A ladder of bounds on the lowest ¹Σ⁺, ³Σ⁺ and ³Π levels of BHeH⁶⁺ (line with spacings R and 2R, R = 1 bohr)

Two electrons move in the continuum around fixed nuclei: He, H and B lie on a line in that order, with spacings R and 2R, where R = 1. In atomic units Ĥ = h₁ + h₂ + 1/r₁₂, with h = −∇²/2 − 2/r_He − 1/r_H − 5/r_B. Energies omit the nuclear repulsion, 2/1 + 5/2 + 10/3 ≈ 7.833. The point group is C∞v, of whose rotations about the z axis only multiples of 45° are used to sort the states. In each of the sectors ¹Σ⁺ (totally symmetric), ³Σ⁺ and ³Π (transforming like x), the levels are E₀ ≤ E₁ ≤ …, with each multiplet counted once. Enclose E₀.

Bounds are rounded outwards (lower ones and ρ down, upper ones up). Percentage gaps come from the printed numbers.

The simplest bound unites the centres. With the hydrogen-like g_A = −∇²/2 − 8/r_A, h = (1/4)g_He + (1/8)g_H + (5/8)g_B, so dropping the repulsion and filling each g's shells gives at least −64 for singlets (1s²) and −40 for triplets (1s 2s). The states of h below −1.99 are counted by the eigenvalues above 1 of its Birman–Schwinger kernel. Expanding that in 1518 Sturmians, with a bound on the rest, shows that eigenvalue number 19 is at most 0.953, so there are only 18: 8×σ + 4×π + δ. Gaussian orbitals |i⟩ approximate those, and 7×σ + 3×π + δ more allow for correlation. Bounds on their residuals prove h ≥ Σ eᵢ|i⟩⟨i| − 1.99(1 − P), where P projects on all 33. These are the main ones used below, with their radius about the centre of charge, their mean inverse distance from each kind of centre (which shows where they sit) and their e:

orbital | √⟨r²⟩ | ⟨1/r_He⟩ | ⟨1/r_H⟩ | ⟨1/r_B⟩ | e
1σ | 1.05 | 0.33 | 0.50 | 5.00 | −13.669
2σ | 1.53 | 1.28 | 1.26 | 0.61 | −5.013
3σ | 1.51 | 1.11 | 0.81 | 0.93 | −4.505
1π | 1.41 | 0.34 | 0.50 | 1.25 | −4.268
4σ | 1.9 | 0.28 | 0.39 | 1.28 | −4.063
5σ | 1.7 | 1.04 | 1.13 | 0.69 | −3.137
2π | 1.9 | 0.59 | 0.73 | 0.53 | −2.911
3π | 2.7 | 0.29 | 0.36 | 0.58 | −2.225
4π | 2.4 | 0.57 | 0.53 | 0.50 | −2.183

¹Σ⁺ has 15·16/2 (σ⊗σ) + 7·8/2 (π⊗π) + 2·3/2 (δ⊗δ) = 151 configurations. ³Σ⁺ has 15·14/2 (σ⊗σ) + 7·6/2 (π⊗π) + 2·1/2 (δ⊗δ) = 127 configurations. ³Π has 15·7 (σ⊗π) + 7·2 (π⊗δ) = 119 configurations. Without repulsion a configuration has its bare energy, the sum of its e. A state with an electron outside P is only known to lie above −13.669 − 1.99 = −15.659, a ceiling on every bound from these orbitals. Bazley's projection restores part of the repulsion: by Cauchy–Schwarz, 1/r₁₂ is at least the operator that is (Q r₁₂ Q)⁻¹ on a set Q of configurations and 0 elsewhere, so that replacement lowers every level.

Alone in Q, a configuration is lifted by 1/⟨r₁₂⟩, which is less than its true ⟨1/r₁₂⟩, while the others stay at their bare energies. The lowest few are:

sector | configuration | bare | ⟨r₁₂⟩ | bare + 1/⟨r₁₂⟩ | ⟨1/r₁₂⟩
¹Σ⁺ | (1σ)² | −13.669 − 13.669 = −27.338 | 0.4375 | −25.05 | 3.13
¹Σ⁺ | 1σ 2σ | −13.669 − 5.013 = −18.682 | 2.174 | −18.22 | 0.612
¹Σ⁺ | 1σ 3σ | −13.669 − 4.505 = −18.174 | 1.800 | −17.62 | 0.927
¹Σ⁺ | 1σ 4σ | −13.669 − 4.063 = −17.732 | 1.116 | −16.84 | 1.25
³Σ⁺ | 1σ 2σ | −13.669 − 5.013 = −18.682 | 2.183 | −18.22 | 0.571
³Σ⁺ | 1σ 3σ | −13.669 − 4.505 = −18.174 | 1.827 | −17.63 | 0.799
³Σ⁺ | 1σ 4σ | −13.669 − 4.063 = −17.732 | 1.151 | −16.86 | 1.04
³Σ⁺ | 1σ 5σ | −13.669 − 3.137 = −16.806 | 2.182 | −16.35 | 0.625
³Π | 1σ 1π | −13.669 − 4.268 = −17.937 | 1.076 | −17.01 | 1.13
³Π | 1σ 2π | −13.669 − 2.911 = −16.580 | 2.313 | −16.15 | 0.519
³Π | 1σ 3π | −13.669 − 2.225 = −15.894 | 2.213 | −15.44 | 0.567
³Π | 1σ 4π | −13.669 − 2.183 = −15.852 | 2.674 | −15.48 | 0.486

With Q made of all configurations of the lowest orbitals (23 s in all), each sector's first two levels are bounded as follows:

orbitals | size of Q in ¹Σ⁺ | E₀ ≥ | E₁ ≥ | size of Q in ³Σ⁺ | E₀ ≥ | E₁ ≥ | size of Q in ³Π | E₀ ≥ | E₁ ≥
1 | 1 | −25.053 | −18.682 | 0 | −18.682 | −18.174 | 0 | −17.937 | −16.580
2 | 3 | −25.049 | −18.221 | 1 | −18.224 | −18.174 | 0 | −17.937 | −16.580
3 | 6 | −25.027 | −18.216 | 3 | −18.219 | −17.732 | 0 | −17.937 | −16.580
5 | 7 | −25.022 | −18.215 | 3 | −18.219 | −17.732 | 3 | −17.006 | −16.580
7 | 16 | −24.976 | −18.214 | 10 | −18.217 | −17.428 | 5 | −17.002 | −16.580
12 | 25 | −24.969 | −18.211 | 16 | −18.214 | −17.420 | 14 | −16.991 | −16.129
18 | 47 | −24.957 | −18.211 | 34 | −18.214 | −17.416 | 36 | −16.967 | −16.116
25 | 84 | −24.903 | −18.209 | 66 | −18.212 | −17.394 | 65 | −16.929 | −16.105
33 | 151 | −24.574 | −18.206 | 127 | −18.210 | −17.372 | 119 | −16.896 | −16.094

For a normalized ψ of K symmetrized correlated Gaussians, λ = ⟨Ĥ⟩ is an upper bound and r = (Ĥ − λ)ψ is the residual. If λ < ρ ≤ E₁, then (Ĥ − E₀)(Ĥ − ρ) ≥ 0, which gives Temple's E₀ ≥ λ − ‖r‖²/(ρ − λ). Even with half its kinetic energy, h is certified to stay above −30. So with T the electrons' kinetic energy and any s > 0, Ĥ + c ≥ (T + s)/2 for c = 60 + s/2. Dividing the product by Ĥ + c discounts the residual's short wavelengths, and gives the weighted bound E₀ ≥ λ − μ(ρ + c)/(ρ − λ) for a certified μ ≥ 2⟨r|(T + s)⁻¹|r⟩. Both norms are rounded up far enough to cover the rounding of λ.

¹Σ⁺ has ρ = −18.206, s = 20 and c = 70:

K | λ | ‖r‖² | μ | Temple's bound | weighted bound | seconds
2 | −23.840 | 299 | 1.10 | −77.0 | −33.953 | 0.05
4 | −24.233 | 207 | 0.292 | −58.6 | −26.743 | 0.09
8 | −24.353 | 97.7 | 0.0329 | −40.3 | −24.631 | 0.2
16 | −24.3656 | 32.1 | 0.00233 | −29.58 | −24.3852 | 0.5
32 | −24.36654 | 10.1 | 0.000147 | −26.01 | −24.36778 | 1.2
64 | −24.3666018 | 4.53 | 7.56×10⁻⁶ | −25.102 | −24.3666654 | 3.1
128 | −24.36660416 | 2.70 | 1.18×10⁻⁶ | −24.805 | −24.36661409 | 9.0

In the last row ρ − λ = 6.16060416, so the weighted bound subtracts 1.18×10⁻⁶·51.794/6.16060416 ≤ 0.00000993.

³Σ⁺ has ρ = −17.372, s = 20 and c = 70:

K | λ | ‖r‖² | μ | Temple's bound | weighted bound | seconds
4 | −17.960 | 131 | 0.293 | −240.8 | −44.185 | 0.08
8 | −18.117 | 88.8 | 0.116 | −137.4 | −26.312 | 0.2
16 | −18.185 | 46.7 | 0.0372 | −75.7 | −20.594 | 0.4
32 | −18.2043 | 26.2 | 0.00587 | −49.7 | −18.5755 | 1
64 | −18.2069 | 10.3 | 0.000552 | −30.6 | −18.2417 | 2.6
128 | −18.20714 | 3.75 | 3.67×10⁻⁵ | −22.70 | −18.20946 | 7.7
256 | −18.207162 | 2.20 | 5.12×10⁻⁶ | −20.85 | −18.207485 | 28

In the last row ρ − λ = 0.835162, so the weighted bound subtracts 5.12×10⁻⁶·52.628/0.835162 ≤ 0.000323.

³Π has ρ = −16.094, s = 20 and c = 70 (its Gaussians also reach ³Φ, which Bazley's bound puts above −15.659):

K | λ | ‖r‖² | μ | Temple's bound | weighted bound | seconds
4 | −16.737 | 128 | 0.233 | −215.9 | −36.271 | 0.1
8 | −16.857 | 73.2 | 0.0423 | −112.8 | −19.846 | 0.3
16 | −16.881 | 34.1 | 0.00787 | −60.3 | −17.421 | 0.7
32 | −16.8849 | 14.8 | 0.000978 | −35.6 | −16.9516 | 1.7
64 | −16.8854 | 4.85 | 0.000227 | −23.02 | −16.9009 | 4.2
128 | −16.88553 | 4.18 | 5.18×10⁻⁵ | −22.17 | −16.88906 | 12
256 | −16.885553 | 3.56 | 1.16×10⁻⁵ | −21.39 | −16.886343 | 45

In the last row ρ − λ = 0.791553, so the weighted bound subtracts 1.16×10⁻⁵·53.906/0.791553 ≤ 0.000790.

Here are the lower bounds together. In brackets is each one's gap to the best upper bound, relative to the ionization energy (the ion's ground energy, from a separate trial function, less this level's upper bound: −13.667 + 24.366 = 10.699 for ¹Σ⁺, −13.667 + 18.207 = 4.540 for ³Σ⁺, −13.667 + 16.885 = 3.218 for ³Π).

method | ¹Σ⁺ | ³Σ⁺ | ³Π
united centres | −64 (370%) | −40 (480%) | −40 (718%)
bare | −27.338 (28%) | −18.682 (10%) | −17.937 (33%)
Bazley, one configuration | −25.053 (6.4%) | −18.224 (0.37%) | −17.008 (3.8%)
Bazley, 33 orbitals | −24.574 (1.9%) | −18.210 (0.063%) | −16.896 (0.32%)
Temple | −24.805 (4.1%) | −20.85 (58%) | −21.39 (140%)
weighted | −24.36661409 (0.000093%) | −18.207485 (0.0071%) | −16.886343 (0.025%)
E₀ ∈ | [−24.36661409, −24.36660416] | [−18.207485, −18.207162] | [−16.886343, −16.885553]

³Σ⁺ − ¹Σ⁺ is in [6.15911916, 6.15945209], and the first row whose bound on ³Σ⁺ proves that order is "bare". ³Π − ¹Σ⁺ is in [7.48026116, 7.48106109], and the first row whose bound on ³Π proves that order is "bare". Adding at least 7.833 for the centres puts ¹Σ⁺ above −16.534, at least 5.438 above separated ground-state B³⁺ + He²⁺ + H⁺ (at most −(5 − 5/16)² ≤ −21.972, by a screened 1s² trial function). Adding at least 7.833 for the centres puts ³Σ⁺ above −10.375, at least 4.125 above separated ground-state B⁴⁺ + He⁺ + H⁺ (−25/2 − 2 = −14.5). The lowest triplet is ³Σ⁺, as the same methods give ³Π ≥ −16.886343 and at least −15.659 in every other sector. The last trial functions have these means, which are not bounds (Σ runs over the electrons, and equivalent centres are averaged):

state | kinetic energy | r₁₂ | 1/r₁₂ | Σ1/r_He | Σ1/r_H | Σ1/r_B
¹Σ⁺ | 22.024 | 0.483 | 2.814 | 0.668 | 1.002 | 9.373
³Σ⁺ | 14.375 | 2.62 | 0.419 | 2.036 | 1.808 | 5.425
³Π | 14.597 | 1.28 | 0.962 | 0.685 | 1.010 | 6.013